Four protons and eight neutrons in the 0h11/2 shell with an attraction in J = 5 pairs alone: bounds on the lowest I = 1, T = 2 level

Four protons and eight neutrons occupy one j = 11/2 orbit, a finite basis of 24 states. In MeV,
H = −n₅,
where n_J counts the pairs of angular momentum J = 0, …, 11 (isospin 1 for even J, 0 for odd). The lowest level thus has as many J = 5 pairs as its quantum numbers permit. Bound E, the lowest of the 154 levels with total spin I = 1 and isospin T = 2.

Bounds are rounded outwards (lower ones down, upper ones up), and the certificate's collected terms down. Gaps and percentages come from the printed numbers.

⟨H⟩ depends only on the mean n_J ≥ 0, so minimizing it under any conditions that every state obeys bounds E from below. There are 12·11/2 = 66 pairs, so E ≥ 66·(−1) = −66. Written as a sum over pairs, T² fixes Y = n₀ + n₂ + n₄ + n₆ + n₈ + n₁₀ at T(T + 1)/2 + 3·12·10/8 = 48. Likewise I² fixes X = 2 n₁ + 6 n₂ + 12 n₃ + 20 n₄ + 30 n₅ + 42 n₆ + 56 n₇ + 72 n₈ + 90 n₉ + 110 n₁₀ + 132 n₁₁ at I(I + 1) + 12·10·j(j + 1) = 2 + 4290 = 4292. These sum rules give −18.00, at n₅ = 18, n₈ = 764/19 and n₁₀ = 148/19.

The square of the rank-k multipole operator (k = 2, …, 11) can't be negative. Recoupled into pairs, it is G_k = 12 + 2 Σ R_k(J) n_J ≥ 0, with R_k(J) = −12(−1)^J{11/2 11/2 J; 11/2 11/2 k} (a 6j symbol). The isovector one (k ≥ 1) is G′_k = 36 + 2 (Σ_(J even) − 3 Σ_(J odd)) R_k(J) n_J ≥ 0. The SO(5) quasi-spin Casimir gives n₀ = [(12 − v)(18 − v)/4 + t(t + 1) − 6]/12 at seniority v and reduced isospin t. State counting allows (v, t) = (4, 1), (6, 2), (6, 1), (8, 2), (8, 1) and (8, 0), with n₀ = 2, 3/2, 7/6, 5/6, 1/2 and 1/3, so 1/3 ≤ n₀ ≤ 2.

Of these 23 inequalities the minimum violates ten. Each step imposes the violated one that raises the bound most. Only the closest runners-up are named, and bounds come from the unrounded minima.
1. G′₃ = 36 − (6006 n₀ − 14994 n₁ + 3198 n₂ − 3018 n₃ − 1058 n₄ + 7350 n₅ − 2730 n₆ + 5166 n₇ + 294 n₈ − 7074 n₉ + 2574 n₁₀ + 6534 n₁₁)/3003 is −18.7 there. Imposing G′₃ ≥ 0 gives E ≥ −16.59, at n₁ = 17/12, n₅ = 199/12, n₆ ≈ 21.89 and n₁₀ ≈ 26.11. In its place, G₂ (which was −30) would give no gain, G₆ (which was −0.43) would give no gain and G₇ (which was −31) would give no gain.
2. G′₉ = 36 − (646646 n₀ + 501942 n₁ − 260338 n₂ − 761634 n₃ + 35853 n₄ + 748125 n₅ + 250705 n₆ + 432537 n₇ + 53767 n₈ + 38919 n₉ + 1859 n₁₀ + 363 n₁₁)/323323 is −21.7 there. Imposing G′₉ ≥ 0 gives E ≥ −14.07, at n₃ ≈ 1.69, n₅ ≈ 14.07, n₈ ≈ 42.94, n₉ ≈ 2.24 and n₁₀ ≈ 5.06. In its place, G₅ (which was −21) would give −15.87, G₄ (which was −28) would give −15.90 and G₈ (which was −6.4) would give −15.91.
3. G₈ = 12 + (92378 n₀ − 646 n₁ − 47158 n₂ + 4522 n₃ + 36499 n₄ − 15485 n₅ − 25365 n₆ + 36411 n₇ − 22287 n₈ + 7681 n₉ − 1463 n₁₀ + 121 n₁₁)/46189 is −13.1 there. Imposing G₈ ≥ 0 gives E ≥ −13.79, at n₃ ≈ 0.780, n₄ ≈ 7.36, n₅ ≈ 13.79, n₈ ≈ 27.83, n₉ ≈ 3.43 and n₁₀ ≈ 12.81. In its place, G₂ (which was −33) would give −13.83.
4. Imposing n₀ ≥ 1/3 gives E ≥ −13.61, at n₀ = 1/3, n₃ ≈ 0.898, n₄ ≈ 6.73, n₅ ≈ 13.61, n₈ ≈ 28.39, n₉ ≈ 3.49 and n₁₀ ≈ 12.54. In its place, G₇ (which was −22) would give −13.77.
5. G₇ = 12 − (461890 n₀ + 100130 n₁ − 204782 n₂ − 132430 n₃ + 127585 n₄ + 135185 n₅ − 114855 n₆ − 107031 n₇ + 182055 n₈ − 102985 n₉ + 27775 n₁₀ − 3025 n₁₁)/230945 is −22.2 there. Imposing G₇ ≥ 0 gives E ≥ −13.58, at n₀ = 1/3, n₃ ≈ 3.25, n₄ ≈ 3.81, n₅ ≈ 13.58, n₆ ≈ 12.14, n₈ ≈ 8.81, n₉ ≈ 1.17 and n₁₀ ≈ 22.91. In its place, G₂ (which was −16) would give −13.59.
6. G₄ = 12 + (6006 n₀ + 4326 n₁ + 1614 n₂ − 1058 n₃ − 2593 n₄ − 2345 n₅ − 525 n₆ + 1659 n₇ + 2373 n₈ + 333 n₉ − 2871 n₁₀ + 1089 n₁₁)/3003 is −19.3 there. Imposing G₄ ≥ 0 gives E ≥ −11.39, at n₀ ≈ 2.97, n₂ ≈ 5.94, n₄ ≈ 0.829, n₅ ≈ 11.39, n₆ ≈ 7.37, n₈ ≈ 10.62, n₉ ≈ 6.61 and n₁₀ ≈ 20.26. In its place, G₅ (which was −2.1) would give −13.41.
7. G₃ = 12 − (6006 n₀ + 4998 n₁ + 3198 n₂ + 1006 n₃ − 1058 n₄ − 2450 n₅ − 2730 n₆ − 1722 n₇ + 294 n₈ + 2358 n₉ + 2574 n₁₀ − 2178 n₁₁)/3003 is −7.6 there. Imposing G₃ ≥ 0 gives E ≥ −10.95, at n₀ ≈ 3.17, n₂ ≈ 3.66, n₃ ≈ 1.56, n₅ ≈ 10.95, n₆ ≈ 11.00, n₈ ≈ 10.67, n₉ ≈ 4.23, n₁₀ ≈ 19.50 and n₁₁ ≈ 1.26. In its place, n₀ ≤ 2 would give −10.98.
8. G₅ = 12 − (14586 n₀ + 8466 n₁ − 102 n₂ − 5950 n₃ − 5695 n₄ − 307 n₅ + 4953 n₆ + 4269 n₇ − 2445 n₈ − 5625 n₉ + 4851 n₁₀ − 1089 n₁₁)/7293 is −6.0 there. Imposing G₅ ≥ 0 gives E ≥ −10.84, at n₀ ≈ 1.95, n₂ ≈ 4.90, n₄ ≈ 2.30, n₅ ≈ 10.84, n₆ ≈ 8.15, n₇ ≈ 1.24, n₈ ≈ 12.12, n₉ ≈ 5.20, n₁₀ ≈ 18.57 and n₁₁ ≈ 0.730. In its place, n₀ ≤ 2 would give −10.85.
9. G′₆ = 36 + (4862 n₀ − 6018 n₁ − 1258 n₂ + 6630 n₃ − 425 n₄ − 4953 n₅ + 1203 n₆ + 3627 n₇ − 1335 n₈ − 5655 n₉ − 803 n₁₀ − 363 n₁₁)/2431 is −4.24 there. Imposing G′₆ ≥ 0 gives E ≥ −10.65, at n₀ ≈ 1.47, n₂ ≈ 4.13, n₃ ≈ 0.450, n₄ ≈ 2.12, n₅ ≈ 10.65, n₆ ≈ 8.22, n₇ ≈ 2.50, n₈ ≈ 13.38, n₉ ≈ 4.40 and n₁₀ ≈ 18.68.
10. G₂ = 12 + (10010 n₀ + 9170 n₁ + 7562 n₂ + 5330 n₃ + 2690 n₄ − 70 n₅ − 2590 n₆ − 4438 n₇ − 5110 n₈ − 4030 n₉ − 550 n₁₀ + 6050 n₁₁)/5005 is −3.1 there. Imposing G₂ ≥ 0 gives E ≥ −10.60, at n₀ ≈ 1.68, n₂ ≈ 4.13, n₃ ≈ 0.336, n₄ ≈ 2.51, n₅ ≈ 10.60, n₆ ≈ 9.05, n₇ ≈ 1.66, n₈ ≈ 12.62, n₉ ≈ 4.31, n₁₀ ≈ 18.00 and n₁₁ ≈ 1.10.
Now all 23 hold, and n₀ ≥ 1/3 and G₃ are no longer tight. For a certificate, subtract the conditions with rounded multipliers, collect terms, and give all 66 pairs the lowest coefficient:
H ≥ H − 0.03206 G′₃ − 0.01694 G′₉ − 0.2252 G₈ − 0.2518 G₇ − 0.1659 G₄ − 0.1301 G₅ − 0.06258 G′₆ − 0.01712 G₂ − 0.4403 (Y − 48) − 0.003751 (X − 4292)
≥ 23.7353 − 0.5201 n₀ + 0.0066 n₁ − 0.5202 n₂ − 0.5202 n₃ − 0.5202 n₄ − 0.5202 n₅ − 0.5202 n₆ − 0.5202 n₇ − 0.5202 n₈ − 0.5202 n₉ − 0.5203 n₁₀ − 0.5202 n₁₁
≥ 23.7353 − 66·0.5203 ≥ −10.61. The unrounded certificate, which isn't printed, proves the stronger −10.60.
Leaving out one group at a time, the linear program falls to −13.33 without the even-rank G_k, to −12.76 without the odd-rank G_k and to −11.08 without the G′_k, and can spare seniority.

Trial states in this sector bound E from above. One of greatest G₂, with n_J ≈ 1.15, 1.05, 5.90, 2.21, 7.98, 2.27, 8.52, 2.63, 9.37, 3.29, 15.09, 6.55, gives E ≤ −2.26. The best I = 1, T = 2 vector in 11,392 determinants (10 s), with n_J ≈ 0.75, 0.70, 3.62, 1.74, 6.61, 5.03, 9.66, 2.93, 12.35, 3.54, 15.01, 4.07, gives E ≤ −5.02. The best vector's excess of 5.59 MeV over −10.61 comes from the certificate's terms (multiplier times value in the unrounded state), led by 0.2252·4.68 for G₈ (19%), 0.2518·4.05 for G₇ (18%), 0.06258·15.8 for G′₆ (18%), 0.1301·5.74 for G₅ (13%) and 0.1659·3.42 for G₄ (10%).

For O of the form a†a†a† (T1) or a†a†a (T2), the three-body terms of O†O + OO† ≥ 0 cancel, which leaves 61 matrix conditions on the n_J, of size ≤ 12. Step 10 violates 38, above all T2 at rank 5/2 and isospin 1/2. That one implies 23 n₀ − 16 n₁ − 17 n₂ + 77 n₃ + 52 n₄ − 29 n₅ − 5 n₆ + 46 n₇ − 2 n₈ + 11 n₉ − 13 n₁₀ + 2 n₁₁ ≥ 0, where step 10 has −361, and this cut alone gives −8.81. With all 61, a minimum (uncertified) has n_J ≈ 0.81, 0.70, 3.69, 1.89, 5.17, 6.55, 8.99, 2.66, 12.93, 3.24, 16.42, 2.97.
conditions | E ≥ | gap | time
sum rules | −18.00 | 523% | <1 ms
linear program | −10.60 | 225% | 4 ms
+ T1 | −9.20 | 169% | 50 ms
+ T2 | −6.55 | 62% | 0.1 s
Gaps to the upper bound are shares of the 2.48 MeV of binding below −2.54, the mean energy of all T = 2 states. So −6.55 ≤ E ≤ −5.02 MeV, with the lower bound from the T2 row, whose own certificate isn't printed.

For 12 nucleons and I = 1, each isospin has its own value of Y, and so its own two lower bounds and upper bound:
T | levels | linear program | + T1, T2 | E ≤
0 | 134 | −11.74 | −7.51 | −5.89
1 | 296 | −11.48 | −7.27 | −6.04
2 | 154 | −10.60 | −6.55 | −5.02
3 | 50 | −9.09 | −5.48 | −3.95
4 | 4 | −6.65 | −4.04 | −2.34
5 | 1 | −3.69 | −2.21 | −1.44
The best trial state has T = 1, but these figures don't exclude T = 0 or 2 as the lowest.